Where Temple's bound loses for ¹Σ⁺, ³Σ⁺ and ³Π in BeH₃⁵⁺ (line, R = 0.8 bohr)

Two electrons move in the continuum around fixed nuclei: H(1), Be, H(2) and H(3) lie on a line in that order, with spacing R, where R = 0.8. In atomic units Ĥ = h₁ + h₂ + 1/r₁₂, with h = −∇²/2 − 1/r_H(1) − 4/r_Be − 1/r_H(2) − 1/r_H(3). Energies omit the nuclear repulsion, 1/0.8 + 2·4/0.8 + 1/1.6 + 4/1.6 + 1/2.4 ≈ 14.792. The point group is C∞v, of whose rotations about the z axis only multiples of 45° are used to sort the states. In each of the sectors ¹Σ⁺ (totally symmetric), ³Σ⁺ and ³Π (transforming like x), the levels are E₀ ≤ E₁ ≤ …, with each multiplet counted once. How is a trial function's residual spread over kinetic energy, and what does weighting it gain?

Bounds are rounded outwards (lower ones and ρ down, upper ones up), and gaps and percentages come from the printed numbers. Gaps, w and w·m are rounded up, and shares of ‖r‖² down.

Certified lower bounds on the levels of h include −11.131 (1σ), −5.388 (2σ), −4.362 (3σ), −4.271 (1π), −3.072 (4σ), −2.614 (2π) and −2.170 (3π). Their sums bound the levels of Ĥ, as the repulsion is positive. Bazley's projection, 1/r₁₂ ≥ (Q r₁₂ Q)⁻¹ with Q spanned by the pairs of 44 orbitals, restores part of it:

sector | some low configurations without repulsion | Bazley's E₀ ≥ | Bazley's E₁ ≥
¹Σ⁺ | (1σ)² −22.262, 1σ 2σ −16.519, 1σ 3σ −15.493 | −20.069 | −15.383
³Σ⁺ | 1σ 2σ −16.519, 1σ 3σ −15.493, 1σ 4σ −14.203 | −15.532 | −14.593
³Π | 1σ 1π −15.402, 1σ 2π −13.745, 1σ 3π −13.301 | −14.410 | −13.111

For a normalized ψ of K symmetrized correlated Gaussians, λ = ⟨Ĥ⟩ is an upper bound and r = (Ĥ − λ)ψ is the residual. If λ < ρ ≤ E₁, then (Ĥ − E₀)(Ĥ − ρ) ≥ 0, which gives Temple's E₀ ≥ λ − ‖r‖²/(ρ − λ). Even with half its kinetic energy, h is certified to stay above −21. So with T the electrons' kinetic energy and any s > 0, Ĥ + c ≥ (T + s)/2 for c = 42 + s/2. Dividing the product by Ĥ + c discounts the residual's short wavelengths, and gives the weighted bound E₀ ≥ λ − μ(ρ + c)/(ρ − λ) for a certified μ ≥ 2⟨r|(T + s)⁻¹|r⟩. Both norms are rounded up far enough to cover the rounding of λ.

Both norms come from m(t) = ⟨r|exp(−tT)|r⟩, in which kinetic energies above about 1/t are damped: ‖r‖² = m(0), and μ must be at least 2∫exp(−st)m(t)dt over t > 0. That integrand is convex, so trapezoids overestimate it, and any μ ≥ Σ w·m will do. The weight w is exp(−st) times the lengths of the intervals beside t, with 2/s for the unbounded one. Each sector's first table has m for several bases, and that sum for the largest, all rounded up. Its second compares some smaller bases' gaps with their error, estimated by the height δ of their λ above the best one.

¹Σ⁺ has ρ = −15.383, s = 10 and c = 47:

t | m, K = 16 | m, K = 64 | m, K = 256 | w | w·m
0 | 25.3 | 4.00 | 0.969 | 2.00×10⁻⁷ | 1.94×10⁻⁷
2×10⁻⁷ | not computed | not computed | 0.0592 | 1.00×10⁻⁶ | 5.92×10⁻⁸
1×10⁻⁶ | not computed | not computed | 0.0119 | 4.80×10⁻⁶ | 5.72×10⁻⁸
5×10⁻⁶ | not computed | 0.335 | 0.00318 | 1.90×10⁻⁵ | 6.05×10⁻⁸
2×10⁻⁵ | 9.20 | 0.153 | 0.00128 | 9.50×10⁻⁵ | 1.22×10⁻⁷
0.0001 | 3.06 | 0.0561 | 0.000466 | 0.000480 | 2.24×10⁻⁷
0.0005 | 1.05 | 0.0170 | 0.000154 | 0.00190 | 2.93×10⁻⁷
0.002 | 0.381 | 0.00584 | 4.86×10⁻⁵ | 0.00932 | 4.53×10⁻⁷
0.01 | 0.100 | 0.00150 | 9.62×10⁻⁶ | 0.0435 | 4.19×10⁻⁷
0.05 | 0.0131 | 0.000197 | 9.20×10⁻⁷ | 0.116 | 1.07×10⁻⁷
0.2 | 0.00169 | 2.51×10⁻⁵ | 7.58×10⁻⁸ | 0.0474 | 3.60×10⁻⁹

The sum is at most 2.00×10⁻⁶. With μ = 2.00×10⁻⁶ and λ = −19.8993641 the gap is 2.00×10⁻⁶·31.617/4.5163641 ≤ 0.0000141, against Temple's 0.969/4.5163641 ≤ 0.215. So E₀ ∈ [−19.8993782, −19.8993641].

K | λ | δ | ‖r‖² | μ | Temple gap/δ | weighted gap/δ
1 | −18.466 | 1.43 | 137 | 2.55 | 31 | 18
2 | −19.531 | 0.368 | 121 | 0.737 | 79 | 15
4 | −19.779 | 0.120 | 75.0 | 0.216 | 142 | 13
8 | −19.870 | 0.0294 | 41.8 | 0.0651 | 317 | 16

³Σ⁺ has ρ = −14.593, s = 10 and c = 47:

t | m, K = 16 | m, K = 64 | m, K = 256 | w | w·m
0 | 29.7 | 6.40 | 1.06 | 1.00×10⁻⁶ | 1.06×10⁻⁶
1×10⁻⁶ | not computed | not computed | 0.0734 | 5.00×10⁻⁶ | 3.67×10⁻⁷
5×10⁻⁶ | not computed | not computed | 0.0277 | 1.90×10⁻⁵ | 5.27×10⁻⁷
2×10⁻⁵ | not computed | 0.688 | 0.0104 | 9.50×10⁻⁵ | 9.88×10⁻⁷
0.0001 | 10.1 | 0.293 | 0.00296 | 0.000480 | 1.43×10⁻⁶
0.0005 | 3.07 | 0.116 | 0.000937 | 0.00190 | 1.79×10⁻⁶
0.002 | 1.32 | 0.0394 | 0.000350 | 0.00932 | 3.27×10⁻⁶
0.01 | 0.414 | 0.00841 | 9.71×10⁻⁵ | 0.0435 | 4.23×10⁻⁶
0.05 | 0.0623 | 0.00114 | 1.52×10⁻⁵ | 0.116 | 1.77×10⁻⁶
0.2 | 0.00799 | 0.000130 | 1.92×10⁻⁶ | 0.0474 | 9.11×10⁻⁸

The sum is at most 1.56×10⁻⁵. With μ = 1.56×10⁻⁵ and λ = −15.518675 the gap is 1.56×10⁻⁵·32.407/0.925675 ≤ 0.000547, against Temple's 1.06/0.925675 ≤ 1.15. So E₀ ∈ [−15.519222, −15.518675].

K | λ | δ | ‖r‖² | μ | Temple gap/δ | weighted gap/δ
2 | −14.972 | 0.547 | 79.3 | 0.656 | 383 | 103
4 | −15.237 | 0.282 | 55.4 | 0.281 | 305 | 50
8 | −15.417 | 0.102 | 39.0 | 0.152 | 464 | 59
16 | −15.492 | 0.0267 | 29.7 | 0.0516 | 1237 | 70

³Π has ρ = −13.111, s = 10 and c = 47 (its Gaussians also reach ³Φ, which Bazley's bound puts above −12.321):

t | m, K = 16 | m, K = 64 | m, K = 256 | w | w·m
0 | 16.6 | 2.88 | 0.954 | 1.00×10⁻⁶ | 9.54×10⁻⁷
1×10⁻⁶ | not computed | not computed | 0.0432 | 5.00×10⁻⁶ | 2.16×10⁻⁷
5×10⁻⁶ | not computed | not computed | 0.0148 | 1.90×10⁻⁵ | 2.82×10⁻⁷
2×10⁻⁵ | not computed | 0.190 | 0.00654 | 9.50×10⁻⁵ | 6.22×10⁻⁷
0.0001 | 2.18 | 0.0684 | 0.00304 | 0.000480 | 1.46×10⁻⁶
0.0005 | 0.636 | 0.0263 | 0.00138 | 0.00190 | 2.63×10⁻⁶
0.002 | 0.310 | 0.0107 | 0.000609 | 0.00932 | 5.68×10⁻⁶
0.01 | 0.101 | 0.00294 | 0.000169 | 0.0435 | 7.36×10⁻⁶
0.05 | 0.0174 | 0.000458 | 2.81×10⁻⁵ | 0.116 | 3.26×10⁻⁶
0.2 | 0.00217 | 4.88×10⁻⁵ | 3.23×10⁻⁶ | 0.0474 | 1.54×10⁻⁷

The sum is at most 2.27×10⁻⁵. With μ = 2.27×10⁻⁵ and λ = −14.393353 the gap is 2.27×10⁻⁵·33.889/1.282353 ≤ 0.000600, against Temple's 0.954/1.282353 ≤ 0.744. So E₀ ∈ [−14.393953, −14.393353].

K | λ | δ | ‖r‖² | μ | Temple gap/δ | weighted gap/δ
1 | −13.123 | 1.27 | 70.8 | 1.84 | 4646 | 4092
2 | −14.045 | 0.348 | 71.2 | 0.545 | 219 | 57
4 | −14.285 | 0.108 | 50.9 | 0.178 | 401 | 48
8 | −14.360 | 0.0334 | 31.4 | 0.0562 | 753 | 46

At most 2.72 m(t) of ‖r‖² can lie at kinetic energies T < 1/t, so the rest lies higher. That share is shown for the largest basis, using a lower bound on its ‖r‖². The table also gives the factors by which the error and the two norms fall as K grows, and the enclosure's width relative to the ionization energy (the ion's ground energy, from a separate trial function, less this level's upper bound: −11.127 + 19.899 = 8.772 for ¹Σ⁺, −11.127 + 15.518 = 4.391 for ³Σ⁺, −11.127 + 14.393 = 3.266 for ³Π).

sector | share of ‖r‖² | K | δ falls by | μ by | ‖r‖² by | width | seconds for the largest basis
¹Σ⁺ | 1 − 2.72·0.0592/0.967 ≥ 83% at T > 5000000 | 2 → 8 | 13 | 11 | 2.9 | 0.00016% | 28
³Σ⁺ | 1 − 2.72·0.0734/1.05 ≥ 80% at T > 1000000 | 4 → 16 | 11 | 5.4 | 1.9 | 0.012% | 34
³Π | 1 − 2.72·0.0432/0.949 ≥ 87% at T > 1000000 | 2 → 8 | 10 | 9.7 | 2.3 | 0.018% | 55